CH₂⁷⁺ as a scalene triangle: a two-sided bound from Temple's inequality, with the next level bounded by Sturmians

An electron moves around these fixed nuclei, with positions (x, y, z) in bohr:
  1: charge 6 at (0, 0, 0)
  2: charge 1 at (0.23, −0.52, 0)
  3: charge 1 at (0.71, −0.11, 0)
E is the ground-state energy. In atomic units, without the constant repulsion between the nuclei, H = −∇²/2 + V, where V is the sum over the nuclei of −(charge)/(distance from the nucleus). Write Δ for ∇².
A variational calculation with many Gaussians gives E ≈ −21.177 (computed). It guides the search, but the proof does not rely on it. The task is to bound E from both sides, without a basis set. Proved bounds are rounded outwards at each step, and the window comes from the printed bounds.

Let E₁ be the next level among states that are even in z, as the lowest one is. On these states (H − E)(H − E₁) ≥ 0, as no level lies between. For a trial state with mean ⟨H⟩ < E₁ and variance σ² = ⟨H²⟩ − ⟨H⟩², that gives
  ⟨H⟩ − σ²/(E₁ − ⟨H⟩) ≤ E ≤ ⟨H⟩ (Temple's inequality).
E₁ may be replaced by a proved lower bound that is still above ⟨H⟩, but not by a variational estimate, which is too high. So first bound E₁ from below.

Let T = (k² − ∇²)/2. By the Birman–Schwinger principle, H has as many levels below −k²/2 as −kT⁻¹V has eigenvalues above k. For one nucleus of charge Z, that operator's eigenvalues are Z/n, and its eigenfunctions are the Sturmians of shell n, which are hydrogen-like orbitals that all have the exponent k. Keep the shells n ≤ N on each nucleus, and raise its other eigenvalues to Z/(N + 1). In the inner product ⟨f|T|g⟩, that gives
  −kT⁻¹V ≤ C + F,
where the number C is the sum of Z/(N + 1) over the nuclei, and F is the sum of Z(1/n − 1/(N + 1)) times the projection on each shell that is kept. F has finite rank, so its eigenvalues are those of a small matrix of the Sturmians' overlaps. These are polynomials times exponentials, such as (1 + kR) exp(−kR) for two 1s Sturmians a distance R apart. If C plus F's second largest eigenvalue on these states is at most k, then E₁ ≥ −k²/2. Each step tries one more shell on each group of nuclei, up to N = 3, and keeps the best if it gains enough. Here are the smallest such k, rounded up, as shells are added, where N is listed for the groups of nuclei {1}, {2} and {3}:
  N | size of the matrix | C | k | F's two largest eigenvalues | −k²/2, rounded down
  1, 1, 1 | 3 | 4.000 | 4.56 | 3.060, 0.553 | −10.4
  2, 1, 1 | 6 | 3.000 | 4.32 | 4.072, 1.317 | −9.4 (kept)
  1, 2, 1 | 6 | 3.833 | 4.5 | 3.139, 0.665 | −10.2
  1, 1, 2 | 6 | 3.833 | 4.52 | 3.107, 0.685 | −10.3
One more step, not shown, raises the bound by less than 5% of its distance from the computed E, so it is not kept. At k = 4.32, the condition was verified in interval arithmetic, which proves E₁ ≥ −9.4.

Terms that are alike share a coefficient, and are written as sums:
  Σ is over all the nuclei
  Σ_A is over nucleus 1
  Σ_B is over nucleus 2
  Σ_K is over the pair (1, 2), 0.57 apart
  Σ_L is over the pair (2, 3), 0.63 apart
  Σ_M is over the pair (1, 3), 0.72 apart
Inside a sum, a is the electron's distance from the first nucleus and b from the second. So |∇a| = 1 and Δa = 2/a, and c = ∇a·∇b is the cosine of the angle between the directions to the two nuclei. Also r² = x² + y² + z².

Now take ψ = P, with P a combination of Slater-like functions, so that Hψ = VP − ΔP/2. The variance is the mean square of Hψ/ψ − ⟨H⟩, the deviation of the local energy. The tables of regions show where that is large, but do not steer the search. Each round scans a fixed list of functions, with exponents and constants sized from the variational calculation, skipping any that are nearly combinations of those in use. Of the candidates that do not raise ⟨H⟩ too far, it keeps the one that gives the least σ². The others shown are sampled afterwards, favouring a low σ² or ⟨H⟩ but leaving out near-ties with the one kept. These rounds are only computed, and the last state is then treated rigorously.

Using the computed E, draw an exponent at random near 0.9√(−2E), and round it. Start with equal orbitals on all the nuclei, P = Σ(exp(−5.7a)).
Then ⟨H⟩ ≈ −11.36 and σ² ≈ 410. Temple's correction is about 410/2.0 ≈ 210.

Round 1. The variance comes from these regions:
  region | probability | share of σ² | mean deviation there
  within 0.1 of nucleus 1 | 3% | 3% | −19
  within 0.1 of nucleus 2 | 3% | 37% | 50
  within 0.1 of nucleus 3 | 3% | 39% | 60
  in between | 85% | 20% | −3
  over 0.5 from every nucleus | 6% | 1% | −6
Some of the candidates have these Laplacians:
  f = Σ_L((a − b)² exp(−2.85a − 2.85b)), Δf = Σ_L((4(a − b)/a − 5.7(a − b)²/a − 4(a − b)/b − 5.7(a − b)²/b + 4(1 − c) + 16.245(1 + c)(a − b)²) exp(−2.85a − 2.85b)).
  f = Σ_M(exp(−4.56a − 1.14b)), Δf = Σ_M((−9.12/a − 2.28/b + 1.2996(17 + 8c)) exp(−4.56a − 1.14b)).
  f = Σ_K(exp(−5.7a)/(0.5 + b)), Δf = Σ_K((−11.4/(a(0.5 + b)) + 32.49/(0.5 + b) − 2/(b(0.5 + b)²) + 11.4c/(0.5 + b)² + 2/(0.5 + b)³) exp(−5.7a)).
  f = Σ_K(exp(−2.85a − 2.85b)/(a + b)), Δf = Σ_K((−5.7/(a(a + b)) − 5.7/(b(a + b)) + 16.245(1 + c)/(a + b) − 2/(a(a + b)²) − 2/(b(a + b)²) + 11.4(1 + c)/(a + b)² + 4(1 + c)/(a + b)³) exp(−2.85a − 2.85b)).
  f = Σ_L(exp(−5.7b)/(0.5 + a)), Δf = Σ_L((−11.4/(b(0.5 + a)) + 32.49/(0.5 + a) − 2/(a(0.5 + a)²) + 11.4c/(0.5 + a)² + 2/(0.5 + a)³) exp(−5.7b)).
  f = Σ_A(exp(−5.7a)), Δf = Σ_A((32.49 − 11.4/a) exp(−5.7a)).
With the coefficients that minimize σ² for each of the 90 candidates, the results include:
  function | its coefficient | ⟨H⟩ | σ²
  Σ_L((a − b)² exp(−2.85a − 2.85b)) | −13 | −17.11 | 72.0
  Σ_M(exp(−4.56a − 1.14b)) | 64 | −19.88 | 47.6
  Σ_K(exp(−5.7a)/(0.5 + b)) | 1300 | −20.90 | 11.3
  Σ_K(exp(−2.85a − 2.85b)/(a + b)) | 9.0 | −13.10 | 278
  Σ_L(exp(−5.7b)/(0.5 + a)) | −0.78 | −13.77 | 356
  Σ_A(exp(−5.7a)) | 160 | −21.09 | 3.64
Keep Σ_A(exp(−5.7a)). Rounded, P = Σ(exp(−5.7a)) + 200 Σ_A(exp(−5.7a)).
Then ⟨H⟩ ≈ −21.09 and σ² ≈ 3.6. Temple's correction is about 3.6/12 ≈ 0.30.

Round 2. The variance comes from these regions:
  region | probability | share of σ² | mean deviation there
  within 0.1 of nucleus 1 | 11% | 68% | −3.3
  within 0.1 of nucleus 2 | under 0.5% | 1% | −6
  over 0.5 from every nucleus | 6% | 8% | 2.2
  elsewhere | 83% | 23% | 0.3
Some of the candidates have these Laplacians:
  f = Σ_M(a exp(−5.7b)), Δf = Σ_M((2/a − 11.4a/b + 32.49a − 11.4c) exp(−5.7b)).
  f = exp(−5.7√(0.1 + r²)), Δf = (32.49r²/(0.1 + r²) + 5.7r²/((0.1 + r²)√(0.1 + r²)) − 17.1/√(0.1 + r²)) exp(−5.7√(0.1 + r²)).
  f = exp(−5.7√(0.05 + r²)), Δf = (32.49r²/(0.05 + r²) + 5.7r²/((0.05 + r²)√(0.05 + r²)) − 17.1/√(0.05 + r²)) exp(−5.7√(0.05 + r²)).
  f = Σ_B(exp(−10a)), Δf = Σ_B((100 − 20/a) exp(−10a)).
With the coefficients that minimize σ² for each of the 89 candidates, the results include:
  function | its coefficient | ⟨H⟩ | σ²
  Σ_M(a exp(−5.7b)) | no gain (meaning under about 1%)
  exp(−5.7√(0.1 + r²)) | −42 | −21.144 | 0.649
  exp(−5.7√(0.05 + r²)) | −29 | −21.135 | 0.811
  Σ_B(exp(−10a)) | no gain
Keep exp(−5.7√(0.1 + r²)). Rounded, P = Σ(exp(−5.7a)) + 150 Σ_A(exp(−5.7a)) − 40 exp(−5.7√(0.1 + r²)).
Then ⟨H⟩ ≈ −21.143 and σ² ≈ 0.66. Temple's correction is about 0.66/12 ≈ 0.055.

Round 3. The variance comes from these regions:
  region | probability | share of σ² | mean deviation there
  within 0.1 of nucleus 1 | 12% | 3% | −0.02
  within 0.1 of nucleus 2 | under 0.5% | 1% | −4.1
  within 0.1 of nucleus 3 | under 0.5% | 2% | 6
  in between | 83% | 74% | −0.1
  over 0.5 from every nucleus | 5% | 20% | 1.5
Some of the candidates have these Laplacians:
  f = Σ_K((a² − b²) exp(−15a)), Δf = Σ_K((−90a + 30b²/a + 225a² − 225b² + 60bc) exp(−15a)).
  f = Σ_B(a³ exp(−5.7a)), Δf = Σ_B((12a − 45.6a² + 32.49a³) exp(−5.7a)).
  f = Σ_M(b² exp(−5.7a)), Δf = Σ_M((6 − 11.4b²/a + 32.49b² − 22.8bc) exp(−5.7a)).
  f = Σ_K(b exp(−5.7a)), Δf = Σ_K((2/b − 11.4b/a + 32.49b − 11.4c) exp(−5.7a)).
  f = Σ_K((a² − b²) exp(−10a)), Δf = Σ_K((−60a + 20b²/a + 100a² − 100b² + 40bc) exp(−10a)).
  f = Σ_K((a − b) exp(−5.7a)), Δf = Σ_K((2/a − 11.4(a − b)/a − 2/b + 11.4(c − 1) + 32.49(a − b)) exp(−5.7a)).
With the coefficients that minimize σ² for each of the 87 candidates, the results include:
  function | its coefficient | ⟨H⟩ | σ²
  Σ_K((a² − b²) exp(−15a)) | no gain
  Σ_B(a³ exp(−5.7a)) | −20 | −21.146 | 0.610
  Σ_M(b² exp(−5.7a)) | −14 | −21.164 | 0.343
  Σ_K(b exp(−5.7a)) | −26 | −21.169 | 0.241
  Σ_K((a² − b²) exp(−10a)) | 8.4 | −21.149 | 0.603
  Σ_K((a − b) exp(−5.7a)) | 25 | −21.165 | 0.318
Keep Σ_K(b exp(−5.7a)). Rounded, P = Σ(exp(−5.7a)) + 170 Σ_A(exp(−5.7a)) − 40 exp(−5.7√(0.1 + r²)) − 26 Σ_K(b exp(−5.7a)).
Then ⟨H⟩ ≈ −21.169 and σ² ≈ 0.24. Temple's correction is about 0.24/12 ≈ 0.020.

Round 4. The variance comes from these regions:
  region | probability | share of σ² | mean deviation there
  within 0.1 of nucleus 1 | 12% | 20% | 0.1
  within 0.1 of nucleus 2 | under 0.5% | 1% | −2.4
  within 0.1 of nucleus 3 | under 0.5% | 4% | 5
  in between | 84% | 61% | −0.06
  over 0.5 from every nucleus | 4% | 14% | 0.8
Some of the candidates have these Laplacians:
  f = x² exp(−10√(0.1 + r²)), Δf = (2 + 100r²x²/(0.1 + r²) + 10r²x²/((0.1 + r²)√(0.1 + r²)) − 70x²/√(0.1 + r²)) exp(−10√(0.1 + r²)).
  f = Σ_M(exp(−1.14a − 4.56b)), Δf = Σ_M((−2.28/a − 9.12/b + 1.2996(17 + 8c)) exp(−1.14a − 4.56b)).
  f = Σ_L(exp(−5.7a)/(0.5 + b)), Δf = Σ_L((−11.4/(a(0.5 + b)) + 32.49/(0.5 + b) − 2/(b(0.5 + b)²) + 11.4c/(0.5 + b)² + 2/(0.5 + b)³) exp(−5.7a)).
  f = y exp(−5.7√(0.05 + r²))/(0.05 + r²), Δf = (−28.5y/((0.05 + r²)√(0.05 + r²)) − 10y/(0.05 + r²)² + 32.49r²y/(0.05 + r²)² + 28.5r²y/((0.05 + r²)²√(0.05 + r²)) + 8r²y/(0.05 + r²)³) exp(−5.7√(0.05 + r²)).
With the coefficients that minimize σ² for each of the 86 candidates, the results include:
  function | its coefficient | ⟨H⟩ | σ²
  x² exp(−10√(0.1 + r²)) | 230 | −21.1695 | 0.227
  Σ_M(exp(−1.14a − 4.56b)) | no gain
  Σ_L(exp(−5.7a)/(0.5 + b)) | 1.5 | −21.1693 | 0.223
  y exp(−5.7√(0.05 + r²))/(0.05 + r²) | 2.6 | −21.1728 | 0.166
  Σ_K((a² − b²) exp(−10a)) | −20 | −21.1710 | 0.143
Keep Σ_K((a² − b²) exp(−10a)). Rounded, P = Σ(exp(−5.7a)) + 180 Σ_A(exp(−5.7a)) − 24 exp(−5.7√(0.1 + r²)) − 40 Σ_K(b exp(−5.7a)) − 20 Σ_K((a² − b²) exp(−10a)).
Then ⟨H⟩ ≈ −21.171 and σ² ≈ 0.14. Temple's correction is about 0.14/12 ≈ 0.012.
One more round finds a smaller σ², but it is below the search's preset floor on σ², so that state is not kept, and the search stops.

For the last state kept, integration with interval arithmetic on boxes, with separate bounds at the nuclei and far away, gives −21.1721 ≤ ⟨H⟩ ≤ −21.1700 and σ² ≤ 0.146. Temple's correction is at most 0.146/11.7 ≤ 0.0125, which proves −21.1846 ≤ E ≤ −21.1700, a window of 0.015.